Vibrational levels v = 0 to 5 of ²⁶Mg²⁹Si

The ³Σ⁻ state of ²⁶Mg²⁹Si, not rotating and with electron spin ignored, is modelled in cm⁻¹ on the whole line by

H = −3.15 d²/dx² + V, V = 7520y² + 1400y³ − 400y⁵, y = 1 − e⁻ˣ < 1.

Here x = 1.6(r − 2.553) for a bond length r in Å, and the reduced mass 13.699 u gives the kinetic coefficient K = 3.15. V was fitted to CCSD(T)/def2-TZVPP energies from 2.25 to 3.16 Å (rms error 1 cm⁻¹ about its unrounded minimum) and made to keep a single well outside that range; the rounded numbers define H.

Enclose the eigenvalues E₀ < … < E₅. Could a single Morse curve have these 6 levels? All claims are about this model, not about experiment.

Bounds, including derived ones and any figure marked "at least", are rounded outwards (lower ones down, upper ones up). Unless stated otherwise, widths and differences come from the printed numbers.

A lower bound on E₅ from a trial function needs one on E₆ first. The Morse curve M = 6900(y + 0.03)² − 54 lies under V, since V − M ≈ 47.79 − 414y + 620y² + 1400y³ − 400y⁵ is never negative for y ≤ 1 (Sturm's theorem). Its levels, 303.7016(v + ½) − 3.15(v + ½)² − 54, are lower bounds by the min–max principle: E₀ ≥ 97.0, E₁ ≥ 394.4, E₂ ≥ 685.5, E₃ ≥ 970.3, E₄ ≥ 1248.8, E₅ ≥ 1521.0 and E₆ ≥ 1786.9.

As trial functions take φ_v = exp(−(49.05 − v)x − 49e⁻ˣ) L_v^(98.1 − 2v)(98e⁻ˣ), with L a Laguerre polynomial. They are the eigenfunctions of a Morse curve close to 7563.1(y + 0.0112)², and their mean energies ε and variances σ² are rational. Kato's inequalities, ε − σ²/(β − ε) ≤ E_v ≤ ε + σ²/(ε − α) for E_(v−1) ≤ α < ε < β ≤ E_(v+1), pass each level's best bound so far to its neighbour. Going down, the first step is 1618.241 − 825.85/(1786.9 − 1618.241) for E₅. Going up from E₀ ≤ 153.75, the first step is 456.073 + 361.29/302.323 for E₁.

v | ε | σ² | lower | upper
0 | 153.748 | 176.9 | 153.16 | 153.75
1 | 456.073 | 361.29 | 454.85 | 457.27
2 | 753.765 | 328.60 | 752.63 | 754.88
3 | 1046.743 | 289.2 | 1045.73 | 1047.74
4 | 1334.927 | 411.33 | 1333.44 | 1336.36
5 | 1618.241 | 825.85 | 1613.34 | 1621.18

Lehmann's method uses all functions at once: if (H − λ)(H − 1786.9) is negative on a j-dimensional space, at least j levels lie between λ and 1786.9, and as at most 6 lie below that, E_(6−j) > λ. Take exp(−(44.05 + k)x − 49e⁻ˣ) for k = 0, …, N − 1, which span φ₀ to φ₅ at N = 6. With Ritz values from above, the widths, in parts per million of the fundamental (302.9 cm⁻¹), are as follows. The first row is the table above, and the others are taken before rounding. Only the first row's time includes optimizing the exponents.

functions | E₀ | E₁ | E₂ | E₃ | E₄ | E₅ | time
one each | 1900 | 8000 | 7400 | 6600 | 9600 | 26000 | 500 ms
N = 6 | 0.16 | 7.6 | 150 | 890 | 2500 | 14000 | 8 ms
N = 10 | <0.001 | <0.001 | <0.001 | 0.033 | 3.1 | 33 | 10 ms
N = 14 | <0.001 | <0.001 | <0.001 | <0.001 | <0.001 | 0.014 | 10 ms

Combining the same 6 functions divides the width by 12000 for E₀, and by 1.9 for E₅. For v = 2 and 3, ε is provably below E_v (by up to 0.15), so the mean alone would have been a false upper bound. The best of these enclosures for ²⁶Mg²⁹Si, rounded outwards, are:

v | E_v | E_v − 2E_(v−1) + E_(v−2)
0 | [153.19792, 153.19793] | –
1 | [456.05877, 456.05878] | –
2 | [753.91914, 753.91915] | [−5.00050, −5.00046]
3 | [1046.74421, 1046.74422] | [−5.03532, −5.03528]
4 | [1334.49814, 1334.49815] | [−5.07116, −5.07112]
5 | [1617.14424, 1617.14425] | [−5.10785, −5.10781]

A Morse spectrum has equal second differences, so these levels are not one. Extrapolating it from the lowest three gives 10E₂ − 15E₁ + 6E₀ for v = 5. That lies in [1617.49722, 1617.49753], and is too high by at least 0.35 cm⁻¹.

Gaps and ratios use the printed bounds unless stated. Intermediate decimals and uncertified values are each rounded from full precision.